Closed walks for free fermions on a tree of eight sites

Each site has one fermion mode, and the number of particles is free. Enclose the lowest eigenvalue E₀ of
  (a) H = (−c₁†c₂ − c₂†c₃ + c₂†c₄ + c₄†c₅ + c₄†c₆ − c₆†c₇ − c₆†c₈ + h.c.)
  (b) H = (−c₁†c₂ − c₂†c₃ − c₂†c₄ − c₄†c₅ − c₄†c₆ − c₆†c₇ − c₆†c₈ + h.c.) + c₁†c₁ − c₂†c₂ + c₃†c₃ + c₄†c₄ − c₅†c₅ − c₆†c₆ + c₇†c₇ + c₈†c₈
  (c) H = (−2c₁†c₂ − 2c₂†c₃ − c₂†c₄ − 2c₄†c₅ − c₄†c₆ − 2c₆†c₇ − 2c₆†c₈ + h.c.)

Bounds, including intermediate ones, are rounded outwards (lower ones down, upper ones up). Percentages come from the rounded numbers as printed.

(a) Let T be the one-particle matrix. Filling its negative levels gives E₀ = (tr T − S)/2, with S = tr |T|. S is bounded through the traces of powers of T, which are sums over closed walks. Here tr T = 0. Applied to each site's unit vector, T, T² and T³ give
  site 1 (and 3, 7, 8, in another order): (0, −1, 0, 0, 0, 0, 0, 0), (1, 0, 1, −1, 0, 0, 0, 0), (0, −3, 0, 0, −1, −1, 0, 0)
  site 2 (and 6): (−1, 0, −1, 1, 0, 0, 0, 0), (0, 3, 0, 0, 1, 1, 0, 0), (−3, 0, −3, 5, 0, 0, −1, −1)
  site 4: (0, 1, 0, 0, 1, 1, 0, 0), (−1, 0, −1, 3, 0, 0, −1, −1), (0, 5, 0, 0, 3, 5, 0, 0)
  site 5: (0, 0, 0, 1, 0, 0, 0, 0), (0, 1, 0, 0, 1, 1, 0, 0), (−1, 0, −1, 3, 0, 0, −1, −1)
Their squared norms add up to tr T² = 4 + 2·3 + 3 + 1 = 14, tr T⁴ = 4·3 + 2·11 + 13 + 3 = 50 and tr T⁶ = 4·11 + 2·45 + 59 + 13 = 206. By Hölder's inequality, √((tr T²)³/tr T⁴) ≤ S ≤ √(n tr T²) for n sites. That is √(14³/50) ≤ S ≤ √(8·14), or 7.4081 ≤ S ≤ 10.5831.

By the rows' sums of absolute values, every level has a size x between 0 and 3. Sum over the levels a polynomial that is nonnegative there, and whose only odd power is x:
  (x − 1)²(3 − x)(x + 5) = −x⁴ + 18x² − 32x + 15, so S ≤ (−50 + 18·14 + 15·8)/32 = 161/16 = 10.0625
  (2x² − 5x + 2)²(4x² + 20x + 29) = 16x⁶ − 152x⁴ + 573x² − 500x + 116, so S ≤ (16·206 − 152·50 + 573·14 + 116·8)/500 = 9.292
  x(x − 2)²(3 − x)(7x² + 49x + 100) = −7x⁶ + 131x⁴ − 1012x² + 1200x, so S ≥ (7·206 − 131·50 + 1012·14)/1200 = 7.55
Finally, E₀ = −S/2.

Hence −4.646 ≤ E₀ ≤ −3.775, a gap of 23% of the upper bound's depth below the spectrum's mean (at 0). Numerically (uncertified) E₀ ≈ −4.2121, so the upper bound has 50% of the slack.

(b) Here tr T = 2. Applied to each site's unit vector, T, T² and T³ give
  site 1 (and 3, 7, 8): (1, −1, 0, 0, 0, 0, 0, 0), (2, 0, 1, 1, 0, 0, 0, 0), (2, −4, 1, 1, −1, −1, 0, 0)
  site 2 (and 6): (−1, −1, −1, −1, 0, 0, 0, 0), (0, 4, 0, 0, 1, 1, 0, 0), (−4, −4, −4, −6, −1, −1, −1, −1)
  site 4: (0, −1, 0, 1, −1, −1, 0, 0), (1, 0, 1, 4, 0, 0, 1, 1), (1, −6, 1, 4, −4, −6, 1, 1)
  site 5: (0, 0, 0, −1, −1, 0, 0, 0), (0, 1, 0, 0, 2, 1, 0, 0), (−1, −1, −1, −4, −2, −1, −1, −1)
So tr T² = 4·2 + 2·4 + 4 + 2 = 22, tr T⁴ = 4·6 + 2·18 + 20 + 6 = 86 and tr T⁶ = 4·24 + 2·88 + 108 + 26 = 406. By Hölder's inequality, √(22³/86) ≤ S ≤ √(8·22), or 11.1271 ≤ S ≤ 13.2665.

Now x ≤ 4:
  (2x − 3)²(4 − x)(x + 7) = −4x⁴ + 139x² − 363x + 252, so S ≤ (−4·86 + 139·22 + 252·8)/363 = 430/33 ≤ 13.0304
  (2x² − 7x + 6)²(4x² + 28x + 61) = 16x⁶ − 248x⁴ + 2245x² − 4116x + 2196, so S ≤ (16·406 − 248·86 + 2245·22 + 2196·8)/4116 ≤ 12.6643
  x(x − 2)²(4 − x)(x² + 8x + 18) = −x⁶ + 26x⁴ − 232x² + 288x, so S ≥ (406 − 26·86 + 232·22)/288 = 1637/144 ≥ 11.3680
Finally, E₀ = (2 − S)/2.

Hence −5.3322 ≤ E₀ ≤ −4.6840, a gap of 11% of the upper bound's depth below the spectrum's mean (at 1). Numerically E₀ ≈ −5.2897, so the upper bound has 93% of the slack.

(c) Here tr T = 0. Applied to each site's unit vector, T, T² and T³ give
  site 1 (and 3, 7, 8): (0, −2, 0, 0, 0, 0, 0, 0), (4, 0, 4, 2, 0, 0, 0, 0), (0, −18, 0, 0, −4, −2, 0, 0)
  site 2 (and 6): (−2, 0, −2, −1, 0, 0, 0, 0), (0, 9, 0, 0, 2, 1, 0, 0), (−18, 0, −18, −14, 0, 0, −2, −2)
  site 4: (0, −1, 0, 0, −2, −1, 0, 0), (2, 0, 2, 6, 0, 0, 2, 2), (0, −14, 0, 0, −12, −14, 0, 0)
  site 5: (0, 0, 0, −2, 0, 0, 0, 0), (0, 2, 0, 0, 4, 2, 0, 0), (−4, 0, −4, −12, 0, 0, −4, −4)
So tr T² = 4·4 + 2·9 + 6 + 4 = 44, tr T⁴ = 4·36 + 2·86 + 52 + 24 = 392 and tr T⁶ = 4·344 + 2·852 + 536 + 208 = 3824. By Hölder's inequality, √(44³/392) ≤ S ≤ √(8·44), or 14.7413 ≤ S ≤ 18.7617.

Now x ≤ 5:
  (x − 2)²(5 − x)(x + 9) = −x⁴ + 57x² − 196x + 180, so S ≤ (−392 + 57·44 + 180·8)/196 = 127/7 ≤ 18.1429
  (x² − 4x + 3)²(x² + 8x + 19) = x⁶ − 23x⁴ + 235x² − 384x + 171, so S ≤ (3824 − 23·392 + 235·44 + 171·8)/384 = 543/32 ≤ 16.9688
  x(x − 3)²(5 − x)(11x² + 121x + 384) = −11x⁶ + 518x⁴ − 9531x² + 17280x, so S ≥ (11·3824 − 518·392 + 9531·44)/17280 = 7177/480 ≥ 14.9520
Finally, E₀ = −S/2.

Hence −8.4844 ≤ E₀ ≤ −7.4760, a gap of 13% of the upper bound's depth below the spectrum's mean (at 0). Numerically E₀ ≈ −7.8597, so the lower bound has 62% of the slack.